A random-field ferromagnet on the square lattice, repeating every 36 sites

The infinite square lattice consists of the integer points (x, y), with metric R² = x² + y². Spins σ = ±1 have H = −Σ J σσ′ − Σ η σ, with bonds on the pairs at R² = 1. The couplings have periods (6,0) and (0,6). Counting x from 0 along each row, the rows y = 0 to 5 of a cell are abcdef, ghijkl, mnopqr, stuvwx, yzABCD, FGKLMN. Two letters name a bond, which may cross into the next cell. Unless listed, J = 1 and η = 0.

Sample 1: η = −1 on n, o, s; η = 1 on r; η = −2 on a, b, i, D; η = 2 on e, k, M; η = −3 on c, h, u, y; η = 3 on j, t, L, N; η = −4 on z; η = 4 on q, F.
Sample 2: η = −1 on i, t, z, G; η = 1 on d, e, h, m, C, F, M; η = −2 on c, f, x, B; η = 2 on y; η = −3 on g, n, s, D, L; η = 3 on a, k, l, r, v; η = −4 on q; η = 4 on w, A.
Sample 3: η = −1 on j, u, B, D; η = 1 on b, e, F; η = −3 on M, N; η = 3 on q; η = −4 on i, o, t, y.
Sample 4: η = −1 on k, p, G; η = 1 on b, g, j, B; η = −2 on h, o; η = 2 on r, D; η = −3 on K; η = 3 on a; η = −4 on d, w; η = 4 on u, C, M.

Bound each sample's ground-state energy per cell, E₀, over all configurations of the infinite lattice.

Per cell, E = −S + 2W, where S is the sum of the strengths |J| and |η|, and W is that sum over the broken (positive) terms. A path of bonds between opposite fields, written [a…b], must break a bond or an end's field. If such paths are weighted so that those through each term add to at most its strength, their total weight is at most W. Those tried here repeat no letter and have at most 6 terms.

Sample 1 has S = 126. Its shortest candidates have 3 terms ([DN], [aF], [ij], [nt], [st], [tu], [tz], [yF]), and the best weights give W ≥ 7. Breaking aF, ij, yF, DN, t in every cell (a single letter is a field) would pay for these, but gives [afN] no break. Allowing up to 4, 5 terms (41, 157 candidates) gives 14, 19.
The certificate puts weight 1 on [aF], [ij], [nt], [tz], [tu], [yF], [DN], [afN], [bGF], [cKL], [cdL], [opq], [hglk], [jpvu], [qwxD], [qrxs], [rmsy], [yDCM], [zABL]. So E₀ ≥ −126 + 2·19 = −88.
Setting σ = +1 only on d, e, f, j, k, l, p, q, r, F, L, M, N breaks af, aF, cd, gl, ij, mr, op, pv, qw, rx, yF, BL, CM, DN, FG, KL, t, so W = 19 and E₀ = −88. The shortest paths proved 37% of W.

Sample 2 has S = 135. Its shortest candidates have 3 terms ([AB], [BC], [CD], [FG], [LM], [af], [ag], [cd], [dL], [ef], [fl], [gh], [gl], [gm], [hi], [hn], [kq], [mn], [ms], [qr], [qw], [rx], [sy], [vB], [wx], [yD], [yz], [zA]), and the best weights give W ≥ 20. Breaking ag, gl, kq, qr, qw, rx, sy, vB, wx, yD, AB, FG, LM, d, f, h, m, z, C in every cell would pay for these, but gives [abG] no break. Allowing up to 4, 5 terms (104, 302 candidates) gives 28, 30.
The certificate puts weight 1 on [ag], [cd], [ef], [fl], [gh], [gl], [kq], [ms], [qw], [qr], [rx], [sy], [wx], [yD], [zA], [AB], [CD], [FG], [LM], [cKA], [ijk], [nmr], [qpv], [tuA], [vBL], [wCB], [abhn], [afND], [kedL], [nouv]. So E₀ ≥ −135 + 2·30 = −75.
Setting σ = +1 only on k, l, r, u, v, w, A breaks ek, fl, gl, jk, kq, mr, ou, pv, qr, qw, rx, tu, vB, wx, wC, zA, AB, AK, a, d, e, h, m, y, C, F, M, so W = 30 and E₀ = −75. The shortest paths proved 67% of W.

Sample 3 has S = 104. Its shortest candidates have 3 terms ([FN], [eM], [yF]), and the best weights give W ≥ 2. Breaking eM, F in every cell would pay for these, but gives [bhi] no break. Allowing up to 4, 5 terms (15, 61 candidates) gives 5, 6.
The certificate puts weight 1 on [eM], [yF], [bci], [jkq], [opq], [qwxD]. So E₀ ≥ −104 + 2·6 = −92.
Setting σ = −1 on the whole cell breaks b, e, q, F, so W = 6 and E₀ = −92. The shortest paths proved 33% of W.

Sample 4 has S = 113. Its shortest candidates have 3 terms ([bG], [bh], [dj], [gh], [jk], [jp], [ou], [wC]), and the best weights give W ≥ 5. Breaking gh, ou, wC, b, j in every cell would pay for these, but gives [aFG] no break. Allowing up to 4, 5 terms (41, 113 candidates) gives 15, 18.
The certificate puts weight 1 on [bh], [dj], [gh], [ou], [wC], [dLM], [deM], [klr], [pvB], [rqw], [uAK], [uvw], [wxD], [aFGK], [abcd], [ontu], [CBLK], [DyzG]. So E₀ ≥ −113 + 2·18 = −77.
Setting σ = +1 on the whole cell breaks d, h, k, o, p, w, G, K, so W = 18 and E₀ = −77. The shortest paths proved 28% of W.

All this took 0.2 s, with the cell's paths already listed.